Cutting [6]helicene into fragments: lower bounds in the Hubbard model

The molecule is C₂₆H₁₆, with the SMILES c1ccc2c(c1)ccc1ccc3ccc4ccc5ccccc5c4c3c12. Its 26 carbons, numbered in that order, have one π orbital each, and the 31 bonds are 1–2–3–4–5–6, 7–8–…–26, 1–6, 4–26, 5–7, 9–26, 12–25, 15–24 and 18–23. The Hamiltonian is H = −t Σ hᵢⱼ + U Σ nᵢ↑nᵢ↓, where hᵢⱼ = Σσ (c†ᵢσ cⱼσ + h.c.) hops along a bond. Here t = 1 and U = 2, so energies are in units of t.

We bound E₀, the lowest energy of this finite lattice model with 26 π electrons, using interacting pieces of at most six atoms.

Bounds are rounded outwards (lower ones down, upper ones up), unless marked “about”. Gaps and percentages come from the printed numbers.

From above, the best determinant found gives −23.681 and a matrix-product state of bond dimension 300 gives E₀ ≤ −25.324, with a hopping energy of −35.0. For a lower bound, put xᵢ = nᵢ − 1 and qᵢ = xᵢ²/2. Since Σxᵢ = 0, the on-site terms equal 2Σqᵢ. If H is cut into pieces, E₀ is at least the sum of their lowest eigenvalues, each taken over all electron numbers N and spins S (Anderson's bound).

Start with the bonds. Each term is shared equally among those of the 31 pieces that contain it. Like pieces share a row.

piece | how many | N, S | energy ≥
−h₁₂ + q₁ + q₂ | 10 | 2, 0 | −1.56156
−h₃₄ + q₃ + (2/3)q₄ | 12 | 2, 0 | −1.62628
−h₄₅ + (2/3)(q₄ + q₅) | 9 | 2, 0 | −1.69426

So E₀ ≥ −10×1.56156 − 12×1.62628 − 9×1.69426 = −50.37930.

The next table tunes the shares, then adds a free-electron piece that spans the whole graph (its minimum is −Σ|one-electron levels|), and then lets overlapping pieces trade terms Sᵢ·Sⱼ, xᵢxⱼ and longer hops that cancel in the sum.

pieces | how many | atoms in each | equal | tuned | free piece | trades | gap/hopping energy | seconds
bonds | 31 | 2 | −50.38 | −50.35 | −33.55 | −33.55 | 24% | 1.2
stars (an atom and its neighbours) | 26 | 3–4 | −31.12 | −28.81 | −28.62 | −28.60 | 9.4% | 2.4
connected triples | 46 | 3 | −34.55 | −32.77 | −29.87 | −29.81 | 13% | 3.0
hexagons | 6 | 6 | −30.97 | −30.94 | −28.38 | −28.07 | 7.8% | 3.5
connected sets of four | 80 | 4 | −34.94 | −28.60 | −28.38 | −27.27 | 5.6% | 24
bonds with all their neighbours | 31 | 4–6 | −31.31 | −28.41 | −28.17 | −26.50 | 3.4% | 38

For the bonds with all their neighbours, the three steps remove 48%, 4% and 28% of the equal shares' gap. The connected sets of four end above the hexagons, although the latter have up to six atoms. Without the free piece, the tuned bonds do worse than simply dropping U, which gives about −36.68.

Here is a whole certificate on the hexagons, with the shares from the column “trades” rounded. Copies are images under the twofold symmetry of H. A piece's slack is its mean in the symmetry-averaged trial state less its bound.

piece | copies | N, S | energy ≥ | slack
−(h₁₂ + h₁₆ + h₂₃) − 0.2(h₁₄ + h₂₅ + h₄₅) − 0.6(h₃₄ + h₅₆) + 2(q₁ + q₂ + q₃ + q₆) + 1.7q₄ + 1.3q₅ + 0.2x₄x₅ − 0.1S₄·S₅ | 2 | 6, 0 | −3.433 | 0.272
−0.2(h₄₅ + h₄,₂₆ + h₅₉ + h₉,₂₆) − 0.1h₄₈ − 0.6(h₅₇ + h₈₉) − h₇₈ + 0.3q₄ + 0.7q₅ + 2(q₇ + q₈) + 1.1q₉ + 1.3q₂₆ − 0.2x₄x₅ + 0.1x₉x₂₆ + 0.1S₄·S₅ | 2 | 6, 0 | −2.140 | 0.391
−0.6(h₉,₁₀ + h₁₁,₁₂) − 0.2(h₉,₁₂ + h₉,₂₆ + h₁₂,₂₅ + h₂₅,₂₆) − 0.9h₁₀,₁₁ + 0.9q₉ + 2(q₁₀ + q₁₁) + q₁₂ + q₂₅ + 0.7q₂₆ − 0.1x₉x₂₆ | 2 | 6, 0 | −1.999 | 0.386
0.2(h₁₄ + h₂₅ + h₅₉ + h₉,₁₂ + h₁₂,₁₅ + h₁₅,₁₈ + h₁₈,₂₁ + h₂₀,₂₃) − 0.4(h₃₄ + h₅₆ + h₅₇ + h₈₉ + h₉,₁₀ + h₁₁,₁₂ + h₁₂,₁₃ + h₁₄,₁₅ + h₁₅,₁₆ + h₁₇,₁₈ + h₁₈,₁₉ + h₂₂,₂₃) − 0.6(h₄₅ + h₉,₂₆ + h₁₂,₂₅ + h₁₅,₂₄ + h₁₈,₂₃) + 0.1(h₄₈ + h₁₆,₂₃) − 0.8(h₄,₂₆ + h₂₃,₂₄ + h₂₄,₂₅ + h₂₅,₂₆) − 0.1(h₁₀,₁₁ + h₁₃,₁₄) | 1 | free | −12.976 | 0.699

So E₀ ≥ −2×3.433 − 2×2.140 − 2×1.999 − 12.976 = −28.120. The slacks of all copies add up to 2.797, which is this certificate's gap up to rounding, and 28% of that lies in the piece on {4, 5, 7, 8, 9, 26} and its image. The best entry in the table of all the cuts gives −26.50 ≤ E₀ ≤ −25.324.